Two-electron density-matrix bounds for H₂CN⁻, (12e, 10o)

The model geometry is planar C2v, with these bond lengths in Å: C–N 1.23; each C–H 1.18. Angle: H1–C–H2 105°. H is the Coulomb Hamiltonian of 12 electrons in the 10 natural orbitals of a ¹A₁ CASSCF/def2-SVP solution, with 2 inner orbitals (2 a₁) kept full. This finite model is defined by its integrals in double precision, and its lower bounds say nothing about the continuum.

Orbitals (C2v labels; main atomic weights):
1 (a₁): mainly s; N 2s 78%, N 2p 9%
2 (a₁): σ(C–N, C–H); C 2s 43%, N 2p 28%
3 (b₂): σ(C–H); C 2p 50%, H 1s 39%
4 (a₁): σ(C–N); C 2p 44%, N 2p 34%
5 (b₂): nonbonding; N 2p 71%, H 1s 25%
6 (b₁): π(C–N); C 2p 54%, N 2p 46%
7 (b₁): π*(C–N); N 2p 54%, C 2p 46%
8 (b₂): σ*(C–H); C 2p 45%, H 1s 28%
9 (a₁): σ*(C–N, C–H); C 2s 45%, H 1s 44%
10 (a₁): σ*(C–N); C 2p 43%, N 2p 22%, N 2s 18%

The determinant Φ with occupations |2222220000⟩ lies at −93.2922 hartree. E is H's lowest singlet eigenvalue, in millihartree (mEh) from there, and −E will be called the correlation energy. How closely does each positivity condition bound E, and what does it forbid?

Energy bounds are rounded outwards (lower ones down, upper ones up). The gaps and percentages that follow come from the printed numbers, and are rounded down where marked ≥.

⟨H⟩ is linear in the one- and two-electron density matrices (the moments), so its minimum under conditions that every state obeys is a lower bound, here certified in interval arithmetic. The minimizing moments are called the optimum. With annihilators a, occupations n = a†a and their total N, ⟨B†B⟩ ≥ 0 for any linear combination B of monomials aa (D), a†a† (Q) or a†a (G). For aaa (T1) or a†aa (T2), the three-electron terms cancel in ⟨B†B + BB†⟩ ≥ 0. The moments are spin-invariant, and obey the sum rules ⟨X(N − 12)⟩ = ⟨XS_z⟩ = 0 for X = 1 or a†a. So the 12 electrons form 21 singlet and 45 triplet pairs, and the 8 holes 10 and 18. The 821 distinct moments fill blocks of these sizes.
operators | A₁ | A₂ | B₁ | B₂
D, Q, spin 0 | 24 | 6 | 10 | 15
D, Q, spin 1 | 14 | 6 | 10 | 15
G, spin 0 | 38 | 12 | 20 | 30
G, spin 1 | 38 | 12 | 20 | 30
T1, spin 1/2 | 105 | 60 | 70 | 95
T1, spin 3/2 | 30 | 30 | 26 | 34
T2, spin 1/2 | 320 | 180 | 212 | 288
T2, spin 3/2 | 135 | 90 | 96 | 129

H couples Φ by V = 156 mEh to a function with occupations |2222202000⟩ that lies Δ = 801 above it, so those two alone reach about Δ/2 − √(V² + Δ²/4) = −29. Full CI (3,644 ¹A₁ functions) gives a state Ψ with the leading weights |2222220000⟩ 0.925, |2222202000⟩ 0.019, |2222111100⟩ 0.0088, |2221211001⟩ 0.0049, |2222020200⟩ 0.0041, |2122211010⟩ 0.0037 and occupations 1.995, 1.984, 1.982, 1.977, 1.970, 1.937, 0.068, 0.038, 0.031, 0.019. Ψ proves E ≤ −131.139 and is numerically exact, so a lower bound's gap to that is its own slack. Among cheaper upper bounds, CISD (104 functions) gives −121.8, CISDT (487 functions) gives −123.7 and CISDTQ (1,457 functions) gives −130.83.

In the ladder, Pauli caps each spin orbital at one electron. An eigenvalue is the least value of a condition's mean square over B with coefficients of norm 1, and the last column has those below −10⁻⁵ of the next two conditions, at each optimum.
conditions | E ≥ | gap | gap over −E | seconds | eigenvalues
D | −11642 | 11510.861 | 8778% | 0.8 | Q −4.6, G −28
D+Pauli | −8611 | 8479.861 | 6466% | 0.6 | Q −1.0, G −8.5
DQ | −951 | 819.861 | 625% | 0.7 | G −1.7, T1 −0.36
DG | −180.4 | 49.261 | 38% | 1.1 | Q −0.070, T1 −0.061
DQG | −155.0 | 23.861 | 18% | 1.1 | T1 −0.0083, T2 −0.016
DQG+T1 | −142.74 | 11.601 | 8.8% | 3.0 | T2 −0.0061
DQG+T2 | −131.936 | 0.797 | 0.61% | 19 | T1 −0.00004
DQG+T1+T2 | −131.935 | 0.796 | 0.61% | 24 | –

D alone lets orbital 1 [mainly s] hold 4.59 electrons, and Pauli closes 26% of the D gap.

The D+Pauli optimum violates Q, for example on orbitals 1 [mainly s] and 3 [σ(C–H)]. For B = a†₁↑a†₃↓, B†B = (1−n₁↑)(1−n₃↓) = 1 − n₁↑ − n₃↓ + n₁↑n₃↓ has the rounded mean 0.000 in Ψ, but −0.867 in that optimum. In all, Q closes 90% of the D+Pauli gap. Imposing this inequality alone gives E ≥ −8601, or 0.1% of the gain from Q. All of Q on these 2 orbitals gives E ≥ −8451, or 2.1% of that gain.

The DQ optimum violates G, for example on orbitals 8 [σ*(C–H)] and 9 [σ*(C–N, C–H)]. For B = a†₉↑a₈↑, B†B = n₈↑(1−n₉↑) = n₈↑ − n₈↑n₉↑ has the mean 0.018 in Ψ, but −0.149 in that optimum. In all, G closes 97% of the DQ gap. Imposing this inequality alone gains next to nothing. All of G on these 2 orbitals gives E ≥ −949, or 0.3% of the gain from G.

The DG optimum violates Q, for example on orbitals 1 [mainly s] and 5 [nonbonding]. Take B₁ = a†₁↑a†₁↓ and B₂ = a†₅↑a†₅↓.
rounded mean of | Ψ | DG
B₁†B₁ = (1−n₁↑)(1−n₁↓) = 1 − n₁↑ − n₁↓ + n₁↑n₁↓ | 0.002 | 0.007
B₂†B₂ = (1−n₅↑)(1−n₅↓) = 1 − n₅↑ − n₅↓ + n₅↑n₅↓ | 0.006 | 0.002
B₁†B₂ = a₁↓a₁↑a†₅↑a†₅↓ = a†₅↑a†₅↓a₁↓a₁↑ | 0.001 | −0.016
In the last column the cross term's size exceeds the Cauchy–Schwarz limit √(0.007×0.002) = 0.004. For B = B₁ + B₂, ⟨B†B⟩ = 0.007 + 0.002 − 2×0.016 = −0.023, against 0.010 in Ψ. In all, Q closes 52% of the DG gap. Imposing this 2×2 block alone gives E ≥ −180.1, or 1.2% of the gain from Q. All of Q on these 2 orbitals gives E ≥ −180.1, or 1.2% of that gain.

The DQG optimum violates T1, for example on orbitals 3 [σ(C–H)], 5 [nonbonding] and 8 [σ*(C–H)]. For B = a₈↑a₅↑a₃↑ (braces are anticommutators), {B†, B} = n₃↑n₅↑n₈↑ + (1−n₃↑)(1−n₅↑)(1−n₈↑) = 1 − n₃↑ − n₅↑ − n₈↑ + n₃↑n₅↑ + n₃↑n₈↑ + n₅↑n₈↑ has the mean 0.002 in Ψ, but −0.003 in that optimum. In all, T1 closes 51% of the DQG gap. Imposing this inequality alone gives E ≥ −154.8, or 1.6% of the gain from T1. All of T1 on these 3 orbitals gives E ≥ −154.8, or 1.6% of that gain.

The DQG optimum violates T2, for example on orbitals 3 [σ(C–H)], 5 [nonbonding], 8 [σ*(C–H)] and 9 [σ*(C–N, C–H)]. Take B₁ = a†₉↓a₈↑a₃↑ and B₂ = a†₉↓a₈↑a₅↑.
rounded mean of | Ψ | DQG
{B₁†, B₁} = n₃↑n₈↑(1−n₉↓) + (1−n₃↑)(1−n₈↑)n₉↓ = n₉↓ + n₃↑n₈↑ − n₃↑n₉↓ − n₈↑n₉↓ | 0.0140 | 0.0076
{B₂†, B₂} = n₅↑n₈↑(1−n₉↓) + (1−n₅↑)(1−n₈↑)n₉↓ | 0.0072 | 0.0004
{B₁†, B₂} = [n₈↑(1−n₉↓) − (1−n₈↑)n₉↓]a†₃↑a₅↑ = (n₈↑ − n₉↓)a†₃↑a₅↑ | 0.0055 | 0.0058
In the last column the cross term's size exceeds the Cauchy–Schwarz limit √(0.0076×0.0004) = 0.0017. For B = B₁ − B₂, ⟨B†B + BB†⟩ = 0.0076 + 0.0004 − 2×0.0058 = −0.0036, against 0.0102 in Ψ. In all, T2 closes 97% of the DQG gap. Imposing this 2×2 block alone gains next to nothing. All of T2 on these 4 orbitals gives E ≥ −154.4, or 2.6% of the gain from T2.

The DQG+T1 optimum violates T2, for example on orbitals 2 [σ(C–N, C–H)], 6 [π(C–N)], 7 [π*(C–N)], 8 [σ*(C–H)] and 9 [σ*(C–N, C–H)]. Take B₁ = a†₉↓a₆↑a₂↑, B₂ = a†₂↓a₉↑a₆↑, B₃ = a†₈↓a₈↑a₇↑ and B₄ = a†₆↓a₇↑a₆↑, with {B₁†, B₃} = {B₂†, B₃} = 0.
rounded mean of | Ψ | DQG+T1
{B₁†, B₁} = n₂↑n₆↑(1−n₉↓) + (1−n₂↑)(1−n₆↑)n₉↓ = n₉↓ + n₂↑n₆↑ − n₂↑n₉↓ − n₆↑n₉↓ | 0.9501 | 0.9510
{B₂†, B₂} = (1−n₂↓)n₆↑n₉↑ + n₂↓(1−n₆↑)(1−n₉↑) | 0.0304 | 0.0294
{B₃†, B₃} = n₇↑n₈↑(1−n₈↓) + (1−n₇↑)(1−n₈↑)n₈↓ | 0.0098 | 0.0064
{B₄†, B₄} = n₆↑(1−n₆↓)n₇↑ + (1−n₆↑)n₆↓(1−n₇↑) | 0.0026 | 0.0027
{B₁†, B₂} = [n₆↑ + (1−n₆↑)]a†₂↑a†₂↓a₉↓a₉↑ = a†₂↑a†₂↓a₉↓a₉↑ | −0.0328 | −0.0316
{B₁†, B₄} = [n₆↑ + (1−n₆↑)]a†₂↑a†₆↓a₉↓a₇↑ = a†₂↑a†₆↓a₉↓a₇↑ | 0.0251 | 0.0364
{B₂†, B₄} = −[n₆↑ + (1−n₆↑)]a†₆↓a†₉↑a₇↑a₂↓ = −a†₆↓a†₉↑a₇↑a₂↓ | −0.0048 | −0.0068
{B₃†, B₄} = −[n₇↑ + (1−n₇↑)]a†₆↓a†₈↑a₈↓a₆↑ = −a†₆↓a†₈↑a₈↓a₆↑ | −0.0014 | −0.0028
For B = B₁ − 4B₂ − 8B₃ − 20B₄, the last column gives ⟨B†B + BB†⟩ = 0.9510 + 16×0.0294 + 64×0.0064 + 400×0.0027 + 8×0.0316 − 40×0.0364 − 160×0.0068 − 320×0.0028 = −0.2762, against 1.1461 in Ψ. In all, T2 closes 93% of the DQG+T1 gap. Imposing this 4×4 block alone gives E ≥ −142.71, or 0.3% of the gain from T2. All of T2 on these 5 orbitals gives E ≥ −142.64, or 0.9% of that gain.

The optima's moments, here and above, are uncertified. In this selection, n with no arrow counts both spins, and S is an orbital's spin.
rounded mean of | Ψ | DQG+T1+T2 | DQG+T1 | DQG | DQ
n₁ | 1.995 | 1.995 | 1.993 | 1.994 | 1.598
n₂ | 1.984 | 1.983 | 1.981 | 1.976 | 1.762
n₃ | 1.982 | 1.981 | 1.978 | 1.974 | 1.696
n₄ | 1.977 | 1.977 | 1.974 | 1.972 | 1.643
n₅ | 1.970 | 1.969 | 1.961 | 1.955 | 1.585
n₆ | 1.937 | 1.936 | 1.931 | 1.926 | 1.613
n₇ | 0.068 | 0.069 | 0.084 | 0.099 | 0.723
n₈ | 0.038 | 0.039 | 0.041 | 0.041 | 0.412
n₉ | 0.031 | 0.032 | 0.038 | 0.039 | 0.610
n₁₀ | 0.019 | 0.019 | 0.020 | 0.024 | 0.357
a†₇↑a†₇↓a₆↓a₆↑ | −0.137 | −0.137 | −0.145 | −0.145 | −0.359
a†₈↑a†₈↓a₅↓a₅↑ | −0.065 | −0.066 | −0.077 | −0.080 | −0.245
a†₁₀↑a†₁₀↓a₄↓a₄↑ | −0.040 | −0.040 | −0.045 | −0.053 | −0.177
S₆·S₇ | −0.013 | −0.012 | −0.012 | −0.013 | 0.036
S₅·S₈ | −0.009 | −0.009 | −0.009 | −0.011 | −0.057

So −131.935 ≤ E ≤ −131.139. CISD provably holds at least 121.8/155.0 ≥ 78.5% of the correlation energy by DQG, and 121.8/131.935 ≥ 92.3% by DQG+T1+T2.